Three protons and five neutrons in the 0d5/2 shell with J = 0 and J = 5 pairing: bounds on the lowest I = 5, T = 1 level

Three protons and five neutrons occupy one j = 5/2 orbit, a finite basis of 12 states, as in the simplest model of ²⁴Na on a ¹⁶O core. In MeV,
H = −n₀ − n₅,
where n_J counts the pairs of angular momentum J = 0, …, 5 (isospin 1 for even J, 0 for odd). Bound E, the lowest of the two levels with total spin I = 5 and isospin T = 1.

Bounds are rounded outwards (lower ones down, upper ones up). Gaps and percentages come from the printed numbers.

⟨H⟩ depends only on the mean n_J ≥ 0, so minimizing it under any conditions that every state obeys bounds E from below. There are 8·7/2 = 28 pairs, so E ≥ 28·(−1) = −28. Written as a sum over pairs, T² fixes Y = n₀ + n₂ + n₄ at T(T + 1)/2 + 3·8·6/8 = 19. Likewise I² fixes X = 2 n₁ + 6 n₂ + 12 n₃ + 20 n₄ + 30 n₅ at I(I + 1) + 8·6·j(j + 1) = 30 + 420 = 450. These sum rules give −19.00, at n₀ = 10, n₄ = 9 and n₅ = 9.

The square of the rank-k multipole operator (k = 2, …, 5) can't be negative. Recoupled into pairs, it is G_k = 8 + 2 Σ R_k(J) n_J ≥ 0, with R_k(J) = −6(−1)^J{5/2 5/2 J; 5/2 5/2 k} (a 6j symbol). The isovector one (k ≥ 1) is G′_k = 24 + 2 (Σ_(J even) − 3 Σ_(J odd)) R_k(J) n_J ≥ 0. The four holes form pairs too. In a channel of w = 2J + 1 (singlet) or 3(2J + 1) (triplet) states, reordering the operators counts h_J = n_J + w(1 − 2·8/12) ≥ 0 of them, so n₀ ≥ 1, n₁ ≥ 1, n₂ ≥ 5, n₃ ≥ 7/3, n₄ ≥ 9 and n₅ ≥ 11/3. The SO(5) quasi-spin Casimir gives n₀ = [(8 − v)(10 − v)/4 + t(t + 1) − 2]/6 at seniority v and reduced isospin t. State counting allows (v, t) = (2, 0) and (4, 1), with n₀ = 5/3 and 1, so n₀ ≤ 5/3.

Of these 16 inequalities the minimum violates eight. Each step imposes the violated one that raises the bound most. Only the closest runners-up are named.
1. Imposing n₀ ≤ 5/3 gives E ≥ −10.67, at n₀ = 5/3, n₂ = 250/21, n₄ = 38/7 and n₅ = 9. In its place, G₅ (which was −12) would give −11.85, G′₁ (which was −32) would give −13.00 and G₃ (which was −18) would give −13.96.
2. G′₁ = 24 − (70 n₀ − 186 n₁ + 46 n₂ − 66 n₃ − 10 n₄ + 150 n₅)/35 is −32 there. Imposing G′₁ ≥ 0 gives E ≥ −8.17, at n₀ = 5/3, n₁ = 5/2, n₂ = 145/21, n₄ = 73/7 and n₅ = 13/2. In its place, n₃ ≥ 7/3 would give −8.34, n₄ ≥ 9 would give −8.89 and G₅ (which was −4.1) would give −9.20.
3. Imposing n₃ ≥ 7/3 gives E ≥ −7.34, at n₀ = 5/3, n₁ = 1, n₂ = 145/21, n₃ = 7/3, n₄ = 73/7 and n₅ = 17/3. In its place, G′₂ (which was −5.5) would give −7.83.
Now all 16 hold. The linear program's multipliers give a certificate, in which no term after the first is negative in this sector. Using Σ n_J = 28,
H = −22/3 + (5/3 − n₀) + (5/64) G′₁ + (5/14) h₃ + (31/56) (Y − 19) − (1/112) (X − 450) ≥ −22/3.
Leaving out one group at a time, the linear program falls to −8.30 without seniority and to −7.83 without the hole pairs, and can spare the G′_k, the even-rank G_k or the odd-rank G_k.

Trial states in this sector bound E from above. One of greatest G₂, with n_J ≈ 1.56, 1.29, 6.25, 2.50, 11.19, 5.20, gives E ≤ −6.76. The best I = 5, T = 1 vector in 4 determinants (10 ms), with n_J ≈ 1.64, 1.18, 6.20, 2.64, 11.17, 5.18, gives E ≤ −6.81. The best vector's excess of 0.53 MeV over −7.34 comes from the certificate's terms (multiplier times value in the unrounded state), led by (5/64)·4.82 for G′₁ (71%), (5/14)·0.309 for h₃ (21%) and 1·0.0310 for (5/3 − n₀) (6%). The other 2% is rounding.

For O of the form a†a†a† (T1) or a†a†a (T2), the three-body terms of O†O + OO† ≥ 0 cancel, which leaves 25 matrix conditions on the n_J, of size ≤ 6. Step 3 violates four, above all T2 at rank 5/2 and isospin 1/2. With all 25, a minimum (uncertified) has n_J ≈ 1.67, 1.18, 6.54, 2.33, 10.80, 5.48.
conditions | E ≥ | gap | time
sum rules | −19.00 | 1469% | <1 ms
linear program | −7.34 | 64% | 1 ms
+ T1 | −7.34 | 64% | 20 ms
+ T2 | −7.15 | 41% | 50 ms
Gaps to the upper bound are shares of the 0.83 MeV of binding below −5.98, the mean energy of all T = 1 states. So −7.15 ≤ E ≤ −6.81 MeV, with the lower bound from the T2 row, whose own certificate isn't printed.

For 8 nucleons and I = 5, each isospin has its own value of Y, and so its own two lower bounds and upper bound:
T | levels | linear program | + T1, T2 | E ≤
0 | 1 | −7.23 | −6.84 | −6.16
1 | 2 | −7.34 | −7.15 | −6.81
The best trial state has T = 1, but these figures don't exclude T = 0 as the lowest.